Dicke model of 4 + 50 qubits with a diamagnetic term and a direct dipole coupling

Qubits with Pauli matrices X, Y, Z form groups of N = 4 and 50, and Σₛ sums over group s. They couple to an untruncated mode through q = a + a† and yₛ = ΣₛXᵢ/√Nₛ. In units of a's quantum,
H = a†a + 0.75Σ₁Zᵢ + 2Σ₂Zᵢ + 0.25q² + 0.2qy₁ + 0.5qy₂ + 0.5y₁y₂.
Enclose the ground energy E over all spin sectors, and ⟨q²⟩.

Bounds and percentage ranges are rounded outwards (lower ends down, upper ends up), and product states' energies are rounded up. Gaps and percentage errors come from the printed numbers.

With |A|² = A†A, a†a = |a − a†|²/4 + q²/4 − 1/2, so the commuting coordinates x = (q, y₁, y₂) have the potential xᵀKx/4, with K = [2, 0.4, 1; 0.4, 0, 1; 1, 1, 0]. The qubits' splittings are Δ = 1.5, 4. If each group were an oscillator (Holstein–Primakoff), the squared frequencies would be the eigenvalues of diag(1, 1.5, 4)(K + diag(0, 1.5, 4)), so z³ − 20.25z² + 62.26z − 51.96 = 0 and z ≈ 1.62, 1.92, 16.7. The unrounded roots estimate E as (Σ√z − 6.5)/2 − 103 ≈ −102.876947. A product state with ⟨X⟩ = 0, 0, and each mode in its best Gaussian state, gives E ≤ −102.79289. Ritz's method on 2480 permutation-symmetric states about it gives E ≤ −102.87614, a gain of C ≈ 0.0833.

From below, subtract |A|²/4 for one operator A on each mode and each qubit, as if the ground state were a Gaussian in x.
For a: A = (a − a†) + 1.361q + 0.095y₁ + 0.183y₂. Its commutator leaves (1.361 − 1)/2 = 0.1805.
For a qubit of group 1: A = −icY + 1.243(X − y₁/√4) + (0.116q + 1.184y₁ + 0.221y₂)/√4. Its own X has the weight 1.243 + (1.184 − 1.243)/4 = 1.22825, so c = 1.5/1.22825 ≈ 1.2212497 makes the commutator supply 0.75Z. In the sum over the group, Σ(X − y/√N)² = N − y² and its cross terms cancel, so the group costs 4(c² + 1.243²)/4 ≤ 3.0365.
For a qubit of group 2: A = −icY + 2.002(X − y₂/√50) + (0.366q + 0.364y₁ + 1.98y₂)/√50. Its own X has the weight 2.002 + (1.98 − 2.002)/50 = 2.00156, so c = 4/2.00156 ≈ 1.9984412, and the cost is 50(c² + 2.002²)/4 ≤ 100.02215.
Let W's rows be the linear forms in x that end each A. What is left of K is
K + diag(0, 1.243², 2.002²) − WᵀW = [0.000267, 0.000137, 0.000621; 0.000137, 0.001672, 0.000231; 0.000621, 0.000231, 0.005274].
That is positive semidefinite, with the nonzero pivots 2.7e-4, 0.0016, 0.0038, so E ≥ 0.1805 − 3.0365 − 100.02215 = −102.87815.

With more digits, and with parts of W left out:
restriction | lower bound | gap/C | time
no x in the mode's A (adiabatic) | −103.548 | 8.1 | 10 ms
W diagonal | −103.642 | 9.2 | 10 ms
no q in the qubits' A | −102.977 | 1.2 | 20 ms
no y in the mode's A | −102.890 | 0.17 | 20 ms
no restriction | −102.87626 | 0.0014 | 10 ms
The oscillator estimate is too low by 0.82% to 0.97% of C.

Re-optimized squares give H + 0.01q² ≥ −102.86875 and H − 0.01q² ≥ −102.88387. Subtracting E ≤ −102.87614 and dividing shows 0.739 ≤ ⟨q²⟩ ≤ 0.773 in the ground state, where a's vacuum has 1.

With one thing changed, and C taken afresh in each row:
change | product state's energy (⟨X⟩ = 0) | oscillator estimate | E | gap/C
mode–qubit couplings × 0.25 | −102.792893 | −102.843006 | [−102.842398, −102.842314] | 0.0017
× 0.5 | −102.792893 | −102.849580 | [−102.848960, −102.848870] | 0.0016
× 0.75 | −102.792893 | −102.860768 | [−102.860119, −102.860023] | 0.0014
× 1.5 | −102.79289 | −102.92708 | [−102.92623, −102.92604] | 0.0014
× 2 | −102.79289 | −103.01092 | [−103.00961, −103.00917] | 0.0020
each N × 4 | −411.792893 | −411.876947 | [−411.876777, −411.876738] | 4.7e-4
each N × 20 | −2059.792893 | −2059.876947 | [−2059.876939, −2059.876904] | 4.2e-4